Two qubits with YY coupling, and one mode with bond coupling

With Pauli matrices X, Y, Z and an untruncated oscillator a, in units of a's quantum,
H = 0.5Z₁ + Z₂ − 0.25Y₁Y₂ + a†a + Y₁Y₂(a + a†).
Bound the ground energy E from below, by sums of squares and by constraints on the ground state's moments.

Bounds are rounded outwards (lower ones down, upper ones up). Gaps and percentages come from the printed numbers, unless stated otherwise.

H is real and commutes with Z₁Z₂. A Ritz state with up to 10 quanta gives E ≤ −1.87900897, which is S ≈ 0.358 below the uncoupled level at −1.521. Dropping the square A†A with A = Y₁Y₂ + a leaves −1 + 0.5Z₁ + Z₂ − 0.25Y₁Y₂, so E ≥ −2.5207, a gap of 1.8 S.

Any other squares A†A may be dropped too, if what remains acts on the qubits alone. Letting A combine a, a† and qubit operators of the same symmetry gives −1.9344, closing 91% of that gap. Further terms in A, the best pair first, with the runners-up in brackets:
Z₂a and Z₂a†: −1.8974, 97% closed (in their place, the pair with Z₁a would reach about −1.8974 and that with Y₁Y₂a −1.9152).
X₁X₂a and X₁X₂a†: −1.8851, 99% closed (in their place, the pair with iX₁Y₂a would reach about −1.8851 and that with iY₁X₂a −1.8851).

Pruned and rounded, such a certificate is H = R + Σ Qᵢⱼvᵢ†vⱼ, with Q positive semidefinite and given by its lower triangle:
v = (Z₂, X₁X₂, iY₁X₂, Y₁Y₂, a, a†, Z₂a, Z₂a†),
Q = [0.063; −0.072, 0.129; 0.125, −0.251, 0.996; 0.032, −0.054, 0.536, 0.53; −0.051, 0.068, 0.055, 0.309, 0.372; 0.051, −0.068, 0.167, 0.075, −0.018, 0.049; 0.039, 0.053, −0.473, −0.181, 0.038, −0.009, 0.548; −0.039, 0.053, −0.143, −0.069, 0.009, −0.038, 0.018, 0.031].
Expanding reproduces H's terms with oscillators, here up to adjoints:
Y₁Y₂a: 0.473 + 0.143 + 0.309 + 0.075 = 1
a†a: 0.372 + 0.049 + 0.548 + 0.031 = 1
a: 0.039 − 0.039 = 0
Z₂a: −0.051 + 0.051 = 0
X₁X₂a: 0.068 − 0.068 = 0
iX₁Y₂a: −0.053 + 0.053 = 0
iY₁X₂a: −0.055 + 0.167 − 0.181 + 0.069 = 0
a²: −0.018 + 0.018 = 0
Z₂a²: 0.009 − 0.009 = 0
Z₂a†a: 2·0.038 − 2·0.038 = 0
What remains is R = −1.798 − 0.002Z₁ + 0.004Z₂ − 0.108Z₁Z₂, whose lowest eigenvalue gives E ≥ −1.908. This short version closes 95% of the first gap.

Allowing every A that is linear in the oscillator is the same as minimizing ⟨H⟩ over moments of degree 2 with all ⟨A†A⟩ ≥ 0, and gives −1.8851. An eigenstate also has ⟨[H, O]⟩ = 0, which that optimum violates. Of the most violated cases, these four gain most, with shares from unrounded bounds:
[H, Y₁Y₂a] = −1 − iX₁Y₂a − 2iY₁X₂a − Y₁Y₂a has the mean 0.029. Imposed alone, it closes 6.7% of what is left.
[H, X₁X₂a] = Z₁Z₂ − X₁X₂a + 2iX₁Y₂a + iY₁X₂a has the mean −0.029. Imposed alone, it closes 6.7% of what is left.
[H, Z₂a] = iY₁X₂ − Z₂a − 0.5iY₁X₂a + 2i(Y₁X₂a² + Y₁X₂a†a) has the mean −0.039. Imposed alone, it closes 6.3% of what is left.
[H, Z₁a] = iX₁Y₂ − Z₁a − 0.5iX₁Y₂a + 2i(X₁Y₂a² + X₁Y₂a†a) has the mean −0.039. Imposed alone, it closes 6.3% of what is left.
A ground state has ⟨O†[H, O]⟩ ≥ 0 as well, since O cannot lower its energy. One case limits the fourth moment:
O = a²: ⟨2Y₁Y₂a†²a + 2a†²a²⟩ ≤ 0.

In the table O runs over the products whose commutator fits the degree, and ⟨Oᵢ†[H, Oⱼ]⟩ is a positive matrix.
constraints | moments | lower bound | gap/S | time
degree 2: squares | 27 | −1.8851 | 0.017 | 10 ms
and [H, O] | 27 | −1.8810 | 0.0056 | 10 ms
and O†[H, O] | 27 | −1.8810 | 0.0056 | 40 ms
degree 4: squares alone | 65 | −1.8851 | 0.017 | 40 ms
and O†[H, O] for O = a² | 65 | −1.87939 | 0.0011 | 20 ms
and [H, O] | 65 | −1.87919 | 5.1e-4 | 30 ms
and O†[H, O] | 65 | −1.87900984* | 2.4e-6 | 0.1 s
*Proved, but the solver was too inaccurate to tell whether these constraints give more.
Squares of degree 4 alone gain nothing, as their quartic terms cannot cancel. The solver's residuals are bounded with the ground state's ‖aᵏψ‖ ≤ 1, which follows from taking those powers for O. Maximizing ⟨H⟩ under the last row's constraints gives E ≤ −1.8790082 with no trial state.

With ⟨H⟩ held below the Ritz bound, the sixth row encloses these moments of the equal mixture of ground states:
moment | first row's optimum (uncertified) | proved
⟨Z₁⟩ | −0.748 | [−0.7535, −0.7529]
⟨Z₂⟩ | −0.748 | [−0.7535, −0.7529]
⟨Y₁Y₂⟩ | 0.438 | [0.462, 0.464]
⟨Y₁Y₂a⟩ | −0.509 | [−0.4915, −0.4906]
⟨a²⟩ | 0.509 | [0.4906, 0.4915]
⟨a†a⟩ | 0.364 | [0.347, 0.350]